Temple's bound for H₁₀⁹⁺ as a pentagon with spokes

Nuclei 1–5 (charge 1) are at height z = 0, 0.85 from the z axis, at azimuths 0°, 72°, …, 288°; nuclei 6–10 (charge 1) are at height z = 0, 1.45 from the z axis, at azimuths 0°, 72°, …, 288°. They are held fixed. An electron in ℝ³, at distances r₁, …, r₁₀ from them, has H = −½Δ − 1/r₁ − … − 1/r₁₀ in atomic units. We enclose its ground energy E from a trial function's mean ⟨H⟩ and variance σ².

Bounds are rounded outwards (lower ones down, upper ones up), and gaps come from the printed numbers. Each basis's ⟨H⟩ and Eckart's numerator are rounded up, and ρ and Eckart's denominator down.

The point group D₅h makes the sites within {1–5} and {6–10} equivalent. The distances, which the sums use unrounded, are
site | to 1–5 | to 6–10 | others' charge/distance, summed | ⟨H⟩ in its 1s orbital
1 | 0.999 (×2), 1.62 (×2) | 0.6, 1.44 (×2), 2.20 (×2) | 7.21 | −6.01
6 | 0.6, 1.44 (×2), 2.20 (×2) | 1.70 (×2), 2.76 (×2) | 5.87 | −5.22

The ground state has no node, so the group leaves it unchanged, and all trial functions below are invariant too. If ρ is at most the next level of that symmetry, then ⟨(H−E)(H−ρ)⟩ ≥ 0, so E ≥ ⟨H⟩ − σ²/(ρ − ⟨H⟩) once ⟨H⟩ < ρ. Birman–Schwinger with N Sturmian shells on each of the 10 sites and a bounded tail certifies these floors under the first three such levels:
N | lowest | second | third | time
2 | −9.55 | −7.89 | −6.61 | 40 ms
4 | −7.77 | −5.01 | −3.94 | 40 ms
6 | −7.67 | −4.74 | −3.74 | 50 ms
8 | −7.65 | −4.70 | −3.72 | 0.1 s
12 | −7.65 | −4.69 | −3.71 | 0.4 s
19 | −7.640 | −4.683 | −3.707 | 6.7 s
So take ρ = −4.69.

As a first trial function u, add up
e^(−0.3rᵢ²) + 10e^(−1.5rᵢ²) + 4e^(−10rᵢ²) for i = 1–5;
−e^(−1.5rᵢ²) + 2e^(−10rᵢ²) for i = 6–10.
With T = −½Δ and V = T − H, normalized u has ⟨T⟩ = 1.11, ⟨V⟩ = 8.64, ‖Tu‖² = 3.67, 2⟨Tu,Vu⟩ = 25.32 and ⟨V²⟩ = 79.53. So ⟨H⟩ is in [−7.53, −7.52] and σ² = ‖Hu‖² − ⟨H⟩² ≈ 3.67 − 25.32 + 79.53 − 56.69, from unrounded integrals, is at most 1.20, which gives E ≥ −7.53 − 1.20/2.83 ≥ −7.96.

Now give each site Gaussians with exponents 0.08×2.5ʲ, j = 0–31 for s, 1–10 for p, 1–6 for d and 2–4 for f, and keep their combinations of that symmetry; the interval integrals take 36 s. Temple uses the Ritz vector, and Lehmann's bound is Temple's maximized over the basis, which grows in j or in angular momentum, whichever gives the smaller σ². The split is the percentage of σ² within 0.06 of a site, from 0.06 to 0.6, and beyond 0.6 (uncertified).
basis | size | ⟨H⟩ | σ² ≤ | split | Temple | Lehmann | its gap/(−E)
s, j≤3 | 8 | −7.548 | 1.91 | 33/52/15 | −8.22 | −8.15 | 7.9%
s, j≤6 | 14 | −7.617 | 0.832 | 70/19/11 | −7.91 | −7.87 | 3.3%
s, j≤10 | 22 | −7.6187 | 0.284 | 44/23/33 | −7.716 | −7.691 | 0.95%
sp, j≤10 | 42 | −7.6385 | 0.132 | 87/7/6 | −7.684 | −7.680 | 0.54%
sp, j≤15 | 52 | −7.63851 | 0.0284 | 46/29/25 | −7.6482 | −7.6465 | 0.10%
spd, j≤15 | 76 | −7.63928 | 0.0129 | 96/2/2 | −7.6437 | −7.6434 | 0.054%
spd, j≤20 | 86 | −7.639285 | 0.00183 | 72/17/11 | −7.63991 | −7.63980 | 0.0067%
spd, j≤25 | 96 | −7.639285 | 0.000779 | 33/40/27 | −7.63955 | −7.63943 | 0.0019%
spdf, j≤25 | 108 | −7.6392936 | 0.000234 | 55/26/19 | −7.639373 | −7.639366 | 0.00095%
spdf, j≤31 | 120 | −7.6392936 | 0.000118 | 11/52/37 | −7.639334 | −7.639327 | 0.00044%
In the last row Temple's bound is 0.000118/2.95 ≈ 4.0×10⁻⁵ under ⟨H⟩, and beats the Sturmian floor −7.640.

Raising the top exponent from 74506 to 7.3×10⁶ divides σ² by 7.0 and lifts Temple's bound by 0.0038, while the unrounded ⟨H⟩ moves by 7×10⁻⁹. A missing cusp costs variance in proportion to (charge × ψ)² at the site. The best ψ has |ψ| = 0.56 at {1–5} and |ψ| = 0.24 at {6–10}, which, counting every site, predicts shares of 84% and 16%; within 0.06 of the sites, the row spd, j≤15 has 85% and 15%.

Leaving out some of the 120 functions moves the two unrounded bounds as follows:
left out | ⟨H⟩ rises by | Lehmann falls by
j>10 | 5.8×10⁻⁶ | 0.037
exponents up to 0.2 | 1.8×10⁻⁶ | 6.5×10⁻⁶
p | 7.8×10⁻⁵ | 0.0017
d | 9.6×10⁻⁵ | 0.00075
f | 8.3×10⁻⁶ | 5.7×10⁻⁵
those on {1–5} | 0.033 | 0.28
those on {6–10} | 0.0025 | 0.0048

The second level's floor from N = 2, −7.89, is under E itself and can't serve as ρ. With ρ = −5.01 from N = 4, Temple's last gap would be 4.5×10⁻⁵ in place of 4.0×10⁻⁵. Ignoring symmetry, ρ couldn't exceed the first excited level, about −6.43 (uncertified), which would widen the gap at least 2.4-fold. Lehmann's method with two levels under ρ = −3.71 gives E ≥ −7.639319. Its floor for the second level of this symmetry, with the second Ritz value, puts that level in [−4.68154, −4.68139], which is [2.95775, 2.95793] above E. By Eckart's inequality, at most (⟨H⟩ − E)/(ρ − E) ≤ 2.6×10⁻⁵/2.94 ≤ 8.9×10⁻⁶ of the last Ritz vector's squared norm lies outside the true state. Altogether −7.639319 ≤ E ≤ −7.6392936.